Error bounds on the electron repulsion of LiBe

LiBe has a bond of 2.57 Å, with z pointing from Li to Be. Ĥ is the Coulomb Hamiltonian of 3 electrons in all 26 cc-pVDZ orbitals outside a frozen core of 4 electrons, where Hartree–Fock (ROHF) fills 3σ² 4σ¹. Its rounded integrals define a finite-basis problem, not the continuum one. Energies are in mEh, with totals counted from E(ROHF) = −22.003 Eh. The lowest spin-averaged Fock levels are 3σ −287 (61% on Be), 4σ −53 (82% on Be), 5σ 20 (88% on Li), 1π 29 (88% on Li), 6σ 81 and 2π 105. Percentages are uncertified weights of orbitals on atoms and, below, of vectors in excitations i → a of the ROHF determinant (only the largest are listed).

ψ is the lowest of 1628 ²A₁ states (in C₂v), and A is the electron repulsion, Σ1/r_ij over pairs of the 3 active electrons (in Eh). Operators are projected on these states. Enclose ⟨A⟩ in ψ from the means E, a and standard deviations σ, Δ of Ĥ, A in trial states φ: Ritz vectors in the Hartree–Fock determinant's Krylov spaces. A sharp floor under the second level may be used. Bounds are rounded outwards. Widths are taken from the printed bounds; other table entries, intermediate steps and diagnostics use unrounded values.

As an exception, ratios quoted in the text come from the printed numbers. Bounds on sin θ are rounded up, and the worst-case cos θ down.

On the ²A₁ states, verified factorizations give A₋ = 0.26 ≤ A ≤ A₊ = 1.7. The determinant's Δ² = 0.288² is 13% 3σ → 6σ, 10% 4σ → 9σ and 9.2% 3σ → 10σ, and its σ² = 186² is 6.4% 3σ² → 2π², 4.8% 3σ² → 2π 4π and 4.5% 3σ² → 1π 2π. The second ²A₁ level (60% 4σ → 5σ), rounded down, is β = −10. A verified Cholesky factorization of Ĥ − β plus a rank-one term proves that only ψ lies below it (this step needs the whole matrix, and is not timed below).

Write ψ = φ cos θ + χ sin θ, with χ ⊥ φ. Any admixture of levels above β adds to the spread of φ's energy, so (Temple, Eckart) tan θ ≤ σ/(β − E), which for Krylov 4 is 31.28/(−10 + 50.7): at worst, sin θ = 0.610 and cos θ = 0.7924. If B ⪰ 0 has mean b in φ, Cauchy–Schwarz gives ⟨B⟩ ≥ ⟨ψ|B|φ⟩²/b ≥ (b cos θ − Δ sin θ)²/b for a positive bracket (Weinhold). Here a = 0.715 and Δ = 0.2229. For B = A − 0.26 the bracket is 0.455×0.7924 − 0.2229×0.610 = 0.225, so ⟨A⟩ ≥ 0.26 + 0.225²/0.455 ≈ 0.37. For B = 1.7 − A the bracket is 0.985×0.7924 − 0.2229×0.610 = 0.645, so ⟨A⟩ ≤ 1.7 − 0.645²/0.985 ≈ 1.28.

The same steps for each trial state, with the milliseconds taken to find it, give:
φ | dimension | ms | E | σ | a | Δ | sin θ ≤ | lower | upper
ROHF | 1 | <0.1 | 0.0 | 186 | 0.796 | 0.288 | no bound, as E > β | – | –
Krylov 2 | 2 | 3 | −37.3 | 97.0 | 0.735 | 0.229 | 0.963 | A₋ | A₊
Krylov 4 | 4 | 5 | −50.7 | 31.3 | 0.715 | 0.223 | 0.610 | 0.37 | 1.28
Krylov 6 | 6 | 7 | −52.3 | 17.9 | 0.711 | 0.222 | 0.391 | 0.49 | 1.02
Krylov 8 | 8 | 9 | −53.2 | 17.4 | 0.703 | 0.220 | 0.374 | 0.50 | 0.99
Krylov 12 | 12 | 12 | −54.0 | 6.06 | 0.690 | 0.217 | 0.137 | 0.62 | 0.77
Krylov 16 | 16 | 16 | −54.1 | 1.71 | 0.686 | 0.216 | 0.0389 | 0.668 | 0.704
Krylov 24 | 24 | 23 | −54.1 | 0.0376 | 0.68491 | 0.216 | 0.000852 | 0.68453 | 0.68528

The ROHF value, 0.796113, is first excluded by Krylov 12, and Krylov 24 proves that correlation in this space lowers ⟨A⟩ by 0.11083 to 0.11159 Eh. The width at Krylov 24 is 0.68% of 0.111, the distance from ROHF's 0.796 to the uncertified true 0.685.

Diagonalization (uncertified) gives E₀ = −54.12 and ⟨A⟩ = 0.684906, and locates the slack. For some of the trial states, the table compares the bound on sin θ that an exact E₀ would allow with the true value, and then shows what the error χ is made of and how much it changes ⟨A⟩:
φ | E − E₀ | Eckart's √((E − E₀)/(β − E₀)) | true sin θ | χ | unsigned cosine of χ and (A − a)φ | linear term, sin 2θ ⟨χ, Aφ⟩ | ⟨A⟩ − a
Krylov 4 | 3.4 | 0.28 | 0.23 | 87% singles | 0.25 | −0.024 | −0.030
Krylov 6 | 1.8 | 0.21 | 0.19 | 91% singles | 0.27 | −0.022 | −0.026
Krylov 8 | 0.96 | 0.15 | 0.12 | 87% singles | 0.31 | −0.017 | −0.018
Krylov 12 | 0.10 | 0.049 | 0.032 | 84% singles | 0.37 | −0.0051 | −0.0051
Krylov 16 | 0.0057 | 0.012 | 0.0055 | 63% singles | 0.34 | −0.00082 | −0.00082

At Krylov 6, the bound on sin θ is 2.1 times the truth: it allows for an error only 44.1 above E₀, while the root-mean-square excitation is 96.4.

With Krylov 24's sin θ ≤ 0.000852, other observables are bounded too:
observable | range | ROHF | a | Δ | lower | upper
quadrupole moment Θ_zz, ½Σq(3z² − r²) over all charges q, about the centre of nuclear charge (in ea₀²) | [−125, 49] | 2.431 | 0.717 | 15.8 | 0.690 | 0.745
kinetic energy, ½Σp² over the 3 active electrons (in Eh) | [0.17, 3.86] | 1.2398 | 1.2897 | 0.565 | 1.2887 | 1.2907

Varying Li–Be, with new orbitals, Krylov 24 gives:
Li–Be | β − E | σ | sin θ ≤ | range | a | Δ | lower | upper
2.20 Å | 44 | 0.0692 | 0.00157 | [0.27, 1.72] | 0.7296 | 0.231 | 0.7289 | 0.7304
2.57 Å | 44 | 0.0376 | 0.000852 | [0.26, 1.7] | 0.68491 | 0.216 | 0.68453 | 0.68528
3.50 Å | 54 | 0.0124 | 0.000232 | [0.25, 1.67] | 0.57695 | 0.173 | 0.57687 | 0.57704
4.10 Å | 61 | 0.00595 | 9.70×10⁻⁵ | [0.24, 1.66] | 0.533119 | 0.153 | 0.533089 | 0.533149

So ⟨A⟩ falls at each step from 2.20 Å to 4.10 Å.